N-representability conditions along a potential curve: starting from one B–C σ bond and one C–H σ bond of the molecule B1COCN1

We compare three geometries.
A. The molecule C₂H₆BNO (SMILES B1COCN1, with its heavy atoms numbered from the left). Bond lengths in Å: B–C2 1.59; C2–H8 1.09.
B. The molecule C₂H₆BNO, with its C2–H8 bond stretched from 1.09 to 1.55 Å. Bond lengths in Å: B–C2 1.59.
C. The molecule C₂H₆BNO, with its C2–H8 bond stretched from 1.09 to 2.70 Å. Bond lengths in Å: B–C2 1.59.

We keep 4 electrons in 4 atom-centred combinations of RHF/6-31G orbitals, and freeze the other 34. They are 1 = sp(B→C2), 2 = sp(C2→B), 3 = sp(C2→H8), 4 = s(H8).

H = Σ h_pq E_pq + ½ Σ (pq|rs)(E_pq E_rs − δ_qr E_ps), where E_pq = a_p†a_q + b_p†b_q, and a and b annihilate up and down electrons. Our bounds are for this finite model, defined by these rounded integrals, with h_pq = h_qp, (pq|rs) = (qp|rs) = (rs|pq) and all others zero. Repulsion integrals under 4 were replaced by their mean field. All energies are in millihartree. H leaves out the nuclear repulsion and the frozen electrons' energy, which change with the geometry, so only the gaps can be compared between geometries. Each integral is given at A/B/C.
h11 = −1326/−1287/−1219, h22 = −1946/−1859/−1726, h33 = −1951/−1767/−1494, h44 = −1492/−1347/−1045, h12 = −438/−450/−453, h13 = −67/−31/28, h14 = −54/−32/−5, h23 = −130/−109/−55, h24 = −56/−29/7, h34 = −406/−184/−37
(11|11) = 642/641/637, (11|22) = 461/463/463, (11|33) = 357/348/336, (11|44) = 251/220/167, (22|22) = 804/817/826, (22|33) = 646/611/574, (22|44) = 368/299/201, (33|33) = 795/701/588, (33|44) = 489/381/235, (44|44) = 810/700/565
(12|12) = 14/14/13, (13|13) = 7/9/9, (23|23) = 67/63/62, (24|24) = 6/0/0, (34|34) = 14/10/6
(11|12) = 30/28/26, (11|13) = −18/−25/−29, (11|14) = −10/−11/−12, (11|23) = 15/4/−10, (11|24) = 14/8/0, (11|34) = −5/−4/0, (22|12) = 12/15/16, (22|13) = 7/0/−4, (22|14) = −6/−5/−5, (22|23) = 22/13/0, (22|24) = 26/12/0, (22|34) = −23/−25/−23, (33|12) = −11/−5/0, (33|13) = 25/22/15, (33|14) = −4/0/0, (33|23) = 28/31/21, (33|24) = 11/6/0, (33|34) = 0/−14/−18, (44|13) = 18/17/10, (44|23) = 23/23/12, (44|24) = −17/−5/0, (44|34) = 25/0/−10
(12|13) = 0/0/−4, (12|23) = 5/0/0, (13|23) = 0/0/6, (23|24) = −6/−6/−5, (23|34) = 7/4/0

We want one set of conditions that bounds the energy E of the lowest singlet well at all three geometries. Which are needed where? The variational 2-RDM (two-electron reduced density matrix) lower bound, or bootstrap, is a semidefinite program. Its unknowns are the one- and two-body moments (expectation values), and it minimizes ⟨H⟩ under conditions that the true state meets. The moments that it finds, the minimizer, need not be those of any state. They can be taken real, and averaged over spin rotations. We start with the sum rules ⟨N⟩ = 4, ⟨E_pq N⟩ = 4⟨E_pq⟩ and ⟨S²⟩ = 0, and with ⟨O†O⟩ ≥ 0 for every O that removes two electrons (the P condition), adds two (Q) or moves one (G). At each step we try further conditions, going on to larger ones, up to a limit, if none gains much. We shortlist them by their results, and from that list keep the cheapest that lowers the largest gap at least nine tenths as much as the best.

For orbital 1, say, α1 = a1†a1, β1 = b1†b1, α1′ = 1 − α1, n1 = E11, q1 = n1 − 1, S1 is its spin, and s1 projects on single occupation. Numbers are computed in floating point unless they are called proved. Proved bounds are rounded outwards. Unproved energies and gains can be off by 1 in their last digit, as we round them so that they add up. Working uses the printed numbers, an expectation value given without working uses the unrounded moments, and a 0 may be a small number rounded.

The upper bounds come from trial states. Their main configurations are given as the number of electrons in each orbital, with their weights rounded down.
At A, the lowest singlet eigenvector is at −5618.274, with 1111 32.2%, 0211 18.1%, 1120 15.1%, 1102 8.0%, 2011 7.6%, 0220 7.4%.
At B, the lowest singlet eigenvector is at −5020.979, with 1111 37.0%, 0211 20.8%, 1120 9.9%, 2011 8.8%, 1102 8.2%, 0202 5.8%.
At C, the lowest singlet eigenvector is at −4347.321, with 1111 47.7%, 0211 26.0%, 2011 11.7%, 1102 4.9%, 0202 3.9%, 1120 2.4%.

Step 1. P, Q and G leave gaps of 0.828, 1.161 and 1.881.

We look at A. We show a few of the moments, rounded, in units of 10⁻⁴. We mostly pick ones that differ a lot from the trial state's, or that a test below depends on.
moment | meaning | trial state | minimizer
S1·S2 | spin correlation of sp(B→C2) and sp(C2→B) | −4151 | −4177
S1·S3 | spin correlation of sp(B→C2) and sp(C2→H8) | −96 | −118
S1·S4 | spin correlation of sp(B→C2) and s(H8) | 87 | 111
S2·S3 | spin correlation of sp(C2→B) and sp(C2→H8) | 83 | 110
S3·S4 | spin correlation of sp(C2→H8) and s(H8) | −4353 | −4375
E41 | an electron from sp(B→C2) to s(H8) | 402 | 405
E32² | a pair from sp(C2→B) to sp(C2→H8) | −67 | −74
Against the trial state, the minimizer changes the terms of H that move no electrons by −1.73. Among the others, it saves most on moving a pair from sp(C2→B) to sp(C2→H8) (−0.05), then an electron from sp(B→C2) to s(H8) (−0.05), then two electrons from sp(C2→H8) to sp(C2→B) and s(H8) (−0.04).

To find the numbered tests, we scan thousands of simple inequalities at the minimizer, and pick a few that it breaks, favouring short ones with a large estimated gain.

Erdahl's T2 condition is ⟨O†O + OO†⟩ ≥ 0 for any sum O of products of a creator followed by two annihilators. The three-body terms cancel.
(1) This tests the amplitude for moving an electron from sp(B→C2) to sp(C2→H8) with the T2 operators u = b2†a1a2, v = b4†a3a4 and w = b1†a1a3, writing (u,v) for ⟨u†v + vu†⟩.
(u,u) = ⟨α1α2β2′ + α1′α2′β2⟩ = ⟨½ s2 + ⅔ S1·S2⟩ = ½(5578) + ⅔(−4177) ≈ 4.3
(v,v) = ⟨α3α4β4′ + α3′α4′β4⟩ = ⟨½ s4 + ⅔ S3·S4⟩ = ½(5841) + ⅔(−4375) ≈ 3.8
(w,w) = ⟨α1β1′α3 + α1′β1α3′⟩ = ⟨½ s1 + ⅔ S1·S3⟩ = ½(5578) + ⅔(−118) ≈ 2710
(u,v) = 0
(u,w) = ⟨−a3†b2†b1a2⟩ = ⟨−⅙ E31 − ⅙ E31q2 − ⅓ E21E32⟩ = −⅙(198) − ⅙(199) − ⅓(−522) ≈ 108
(v,w) = ⟨a1†b4†b1a4⟩ = ⟨−⅔ S1·S4⟩ = −⅔(111) = −74
For O = 19u − 14v − w, (O,O) = 361(4.3) + 196(3.8) + 2710 − 532(0) − 38(108) + 28(−74) ≈ −1169, which is impossible. The trial state gives 591.

We look at B.
moment | meaning | trial state | minimizer
S1·S4 | spin correlation of sp(B→C2) and s(H8) | 126 | 182
S2·S3 | spin correlation of sp(C2→B) and sp(C2→H8) | 126 | 182
S3·S4 | spin correlation of sp(C2→H8) and s(H8) | −5004 | −5026
E21² | a pair from sp(B→C2) to sp(C2→B) | 4057 | 4024
E32E42 | electrons from sp(C2→B) to sp(C2→H8) and from sp(C2→B) to s(H8) | 56 | 167
Against the trial state, the minimizer changes the terms of H that move no electrons by −2.53. Among the others, it saves most on moving two electrons from sp(C2→B) to sp(C2→H8) and s(H8) (−0.13), then a pair from sp(B→C2) to sp(C2→B) (−0.05), then an electron from sp(B→C2) to s(H8) (−0.04).

(2) This tests the spins and occupations of sp(C2→B), sp(C2→H8) and s(H8) with the T2 operators u = b3†a3a4 and v = b2†a2a4.
(u,u) = ⟨α3β3′α4 + α3′β3α4′⟩ = ⟨½ s3 + ⅔ S3·S4⟩ = ½(6703) + ⅔(−5026) ≈ 0.8
(v,v) = ⟨α2β2′α4 + α2′β2α4′⟩ = ⟨½ s2 + ⅔ S2·S4⟩ = ½(5557) + ⅔(−183) = 2656.5
(u,v) = ⟨−a2†b3†b2a3⟩ = ⟨⅔ S2·S3⟩ = ⅔(182) ≈ 121
For O = 20u − v, (O,O) = 400(0.8) + 2656.5 − 40(121) = −1863.5, which is impossible. The trial state gives 1278.

We look at C.
moment | meaning | trial state | minimizer
S1·S4 | spin correlation of sp(B→C2) and s(H8) | 179 | 258
S2·S3 | spin correlation of sp(C2→B) and sp(C2→H8) | 193 | 275
S2·S4 | spin correlation of sp(C2→B) and s(H8) | −211 | −282
E43 | an electron from sp(C2→H8) to s(H8) | 6774 | 6773
E43q1 | an electron from sp(C2→H8) to s(H8), times excess electrons in sp(B→C2) | −1398 | −1489
Against the trial state, the minimizer changes the terms of H that move no electrons by −3.13. Among the others, it saves most on moving an electron from sp(C2→H8) to s(H8) (−0.29), then two electrons from sp(C2→B) to sp(C2→H8) and s(H8) (−0.20), then a pair from sp(C2→B) to sp(C2→H8) (−0.16).

(3) This tests the amplitude for moving two electrons from sp(B→C2) and sp(C2→H8) to sp(C2→B) and s(H8) with the T2 operators u = E14a4, v = E23a4 and w = E14a3.
(u,u) = ⟨½ − ½ s4 − ½ q1q4⟩ = 848
(v,v) = ⟨½ − ½ q2q3 − ½ q2q4 + ½ q3q4 − 2 S2·S3⟩ = 3756
(w,w) = ⟨½ − ½ q1q3 − ½ q1q4 + ½ q3q4 − 2 S1·S4⟩ = 3784
(u,v) = ⟨½ E41E23⟩ = −1668
(u,w) = ⟨−½ E43 + ½ E43n4 − ½ E43q1 − ½ E13E41⟩ = 701
(v,w) = ⟨−½ E21 − ½ E31E23 − ½ E41E24⟩ = 5
For O = 18u + 8v − 3w, (O,O) = 324(848) + 64(3756) + 9(3784) + 288(−1668) − 108(701) − 48(5) = −7140, which is impossible. The trial state gives 4216.

(4) An odd number of electrons in sp(B→C2), sp(C2→B) and s(H8) leaves a net spin. With Y = q1 + q2 − q4 and T = S1 + S2 + S4, Y + 2Tz is odd, so its square is at least 1, and averaging over rotations gives 3Y² + 4T² ≥ 3.
⟨Y²⟩ = ⟨3 − s1 − s2 − s4 + 2 q1q2 − 2 q1q4 − 2 q2q4⟩ = 30000 − 5589 − 5576 − 8595 + 2(−4404) − 2(−292) − 2(294) = 1428
⟨T²⟩ = ⟨¾ s1 + ¾ s2 + ¾ s4 + 2 S1·S2 + 2 S1·S4 + 2 S2·S4⟩ = ¾(5589) + ¾(5576) + ¾(8595) + 2(−4175) + 2(258) + 2(−282) = 6422
⟨3Y² + 4T² − 3⟩ = 3(1428) + 4(6422) − 30000 = −28, which is impossible. The trial state gives 55. Mixing in 28/83 ≈ 34% of the trial state would repair it, so alone it can close at most that much of the gap.

T1 is like T2, but for products of three annihilators. Braces limit O to some orbitals. Three sets in braces give the orbitals for each of O's three factors. Doublet or quartet limits O to that spin. We can ask that a few orbitals have a positive reduced density matrix, with only the electron numbers and spins that the other orbitals can complete. Its higher moments are new unknowns, shared with any other condition on those orbitals.
A condition's cost is its number of Lagrange multipliers: one for an equation or inequality, and r(r + 1)/2 for each spin block with r rows, which makes 424 for P, Q and G. Its gain is the rise in the bound when we add it and solve again.
To search for good orbitals for a type of condition, we estimate the gains of many choices at one geometry, solve with up to three of the most promising, and list the best at that geometry. Other candidates may just take the orbitals of a numbered test. In all we solve with 26 conditions, and list 14.
condition | cost | gain at A | gain at B | gain at C | largest gap
(4) alone | 1 | 0.000 | 0.000 | 0.033 | 1.848
(2) with any coefficients | 3 | 0.000 | 0.211 | 0.676 | 1.205
quartet T2 on {1,2} | 3 | 0.000 | 0.000 | 0.000 | 1.881
(1) with any coefficients | 6 | 0.098 | 0.137 | 0.000 | 1.881
(3) with any coefficients | 6 | 0.000 | 0.154 | 0.395 | 1.486
(4) for every choice of orbitals | 12 | 0.000 | 0.000 | 0.033 | 1.848
density matrix of {3,4} | 15 | 0.000 | 0.000 | 0.033 | 1.848
(1) for every choice of orbitals | 24 | 0.093 | 0.060 | 0.009 | 1.872
T2 on {1,2}†{4}{3,4} | 24 | 0.000 | 0.261 | 0.499 | 1.382
T1 on {2,3,4} | 37 | 0.184 | 0.341 | 0.599 | 1.282
density matrix of {2,3,4} | 78 | 0.717 | 1.001 | 1.576 | 0.305
doublet T2 on {1,2,3,4}†{4}{3,4} | 78 | 0.045 | 0.314 | 0.645 | 1.236
quartet T2 on {1,2,3,4}†{1,3}{2,3} | 78 | 0.573 | 0.810 | 1.427 | 0.454
T2 on {1,2,3,4}†{4}{3,4} | 88 | 0.045 | 0.316 | 0.667 | 1.214
We keep the density matrix of {2,3,4}, and the gaps become 0.111, 0.160 and 0.305.

Step 2. The largest gap is at C. The unit is now 10⁻⁵.
moment | meaning | trial state | minimizer
q1q4 | excess electrons in sp(B→C2) times excess electrons in s(H8) | −2602 | −2742
S1·S4 | spin correlation of sp(B→C2) and s(H8) | 1787 | 1831
E31 | an electron from sp(B→C2) to sp(C2→H8) | −4468 | −4466
E21q3 | an electron from sp(B→C2) to sp(C2→B), times excess electrons in sp(C2→H8) | −4963 | −5508
E21q4 | an electron from sp(B→C2) to sp(C2→B), times excess electrons in s(H8) | 4851 | 5394

(5) This tests the amplitude for moving two electrons from sp(B→C2) and sp(C2→H8) to sp(C2→B) and s(H8) with the T2 operators u = E14a4, v = E23a4 and w = E24a4.
(u,u) = ⟨½ − ½ s4 − ½ q1q4⟩ = 8448
(v,v) = ⟨½ − ½ q2q3 − ½ q2q4 + ½ q3q4 − 2 S2·S3⟩ = 39144
(w,w) = ⟨½ − ½ s4 − ½ q2q4⟩ = 5734
(u,v) = ⟨½ E41E23⟩ = −16855
(u,w) = ⟨−½ E21q4⟩ = −2697
(v,w) = ⟨½ E43n4 + ½ E23E42⟩ = −349
For O = 7u + 3v + 3w, (O,O) = 49(8448) + 9(39144) + 9(5734) + 42(−16855) + 42(−2697) + 18(−349) = −9612, which is impossible. The trial state gives 5440. So alone it can close at most 9612/15052 ≈ 64% of the gap.

(6) This tests the amplitude for moving an electron from sp(C2→B) to sp(C2→H8) with the T2 operators u = b1†a3a4, v = b2†a3a4 and w = b3†a3a4.
(u,u) = ⟨β1′α3α4 + β1α3′α4′⟩ = ⟨¼ − ¼ q1q3 − ¼ q1q4 + ¼ q3q4 + ⅓ S1·S3 + ⅓ S1·S4 + ⅓ S3·S4⟩ = 74
(v,v) = ⟨β2′α3α4 + β2α3′α4′⟩ = ⟨¼ − ¼ q2q3 − ¼ q2q4 + ¼ q3q4 + ⅓ S2·S3 + ⅓ S2·S4 + ⅓ S3·S4⟩ = 114
(w,w) = ⟨α3β3′α4 + α3′β3α4′⟩ = ⟨½ s3 + ⅔ S3·S4⟩ = 79
(u,v) = ⟨b2†b1 − b2†b1α3 − b2†b1α4⟩ = ⟨−⅙ E21 − ⅓ E21q3 − ⅓ E21q4 − ⅙ E31E23 − ⅙ E41E24⟩ = 57
(u,w) = ⟨b3†b1 − b3†b1α3 − b3†b1α4⟩ = ⟨⅙ E31 − ½ E31n3 − ⅓ E31q4 − ⅙ E41E34⟩ = 24
(v,w) = ⟨b3†b2 − b3†b2α3 − b3†b2α4⟩ = ⟨⅙ E32 − ½ E32n3 − ⅓ E32q4 − ⅙ E42E34⟩ = −68
For O = u − v − w, (O,O) = 74 + 114 + 79 − 2(57) − 2(24) + 2(−68) = −31, which is impossible. The trial state gives 44.

We solve with 14 conditions, and list 9.
condition | cost | gain at A | gain at B | gain at C | largest gap
(5) alone | 1 | 0.000 | 0.000 | 0.035 | 0.270
quartet T2 on {1,2} | 3 | 0.000 | 0.000 | 0.000 | 0.305
(5) with any coefficients | 6 | 0.000 | 0.000 | 0.038 | 0.267
doublet T2 on {1,2}†{4}{3,4} | 21 | 0.000 | 0.001 | 0.046 | 0.259
(6) for every choice of orbitals | 24 | 0.000 | 0.000 | 0.005 | 0.300
T2 on {1,2,3}†{3}{4} | 27 | 0.000 | 0.000 | 0.005 | 0.300
quartet T2 on {1,3}†{1,3,4}{2,3,4} | 78 | 0.037 | 0.084 | 0.241 | 0.076
density matrix of {1,2,3} | 78 | 0.066 | 0.070 | 0.248 | 0.090
T2 on {3}†{1,2}{1,2,3,4} | 93 | 0.000 | 0.002 | 0.117 | 0.188
We keep quartet T2 on {1,3}†{1,3,4}{2,3,4}, and the gaps become 0.074, 0.076 and 0.064.

T2′ extends T2 by letting each of its two squares add its own single annihilators, on any of the same orbitals, to O.
The non-parallelity error, the largest gap less the smallest, has gone from 1.053 to 0.012. For comparison, P, Q and G would leave 0.027, 0.058 and 0.132 with all of T1 at a cost of 220, or 0.000, 0.000 and 0.000 with all of T2′ at a cost of 2928.

For the conditions that we kept, the Lagrange multipliers write H as a constant plus terms with nonnegative expectation values (a sum-of-squares certificate, too long to print). Rounding them and the trial states, checking in exact arithmetic and rounding the result outwards proves −5618.348 ≤ E(A) ≤ −5618.273, −5021.055 ≤ E(B) ≤ −5020.978 and −4347.385 ≤ E(C) ≤ −4347.320.
Evaluating the certificate in the trial state shows where the remaining gap at B is, rounded so as to add up: 0.011 in P, 0.006 in Q, 0.047 in G, 0.003 in the density matrix of {2,3,4} and 0.009 in quartet T2 on {1,3}†{1,3,4}{2,3,4}.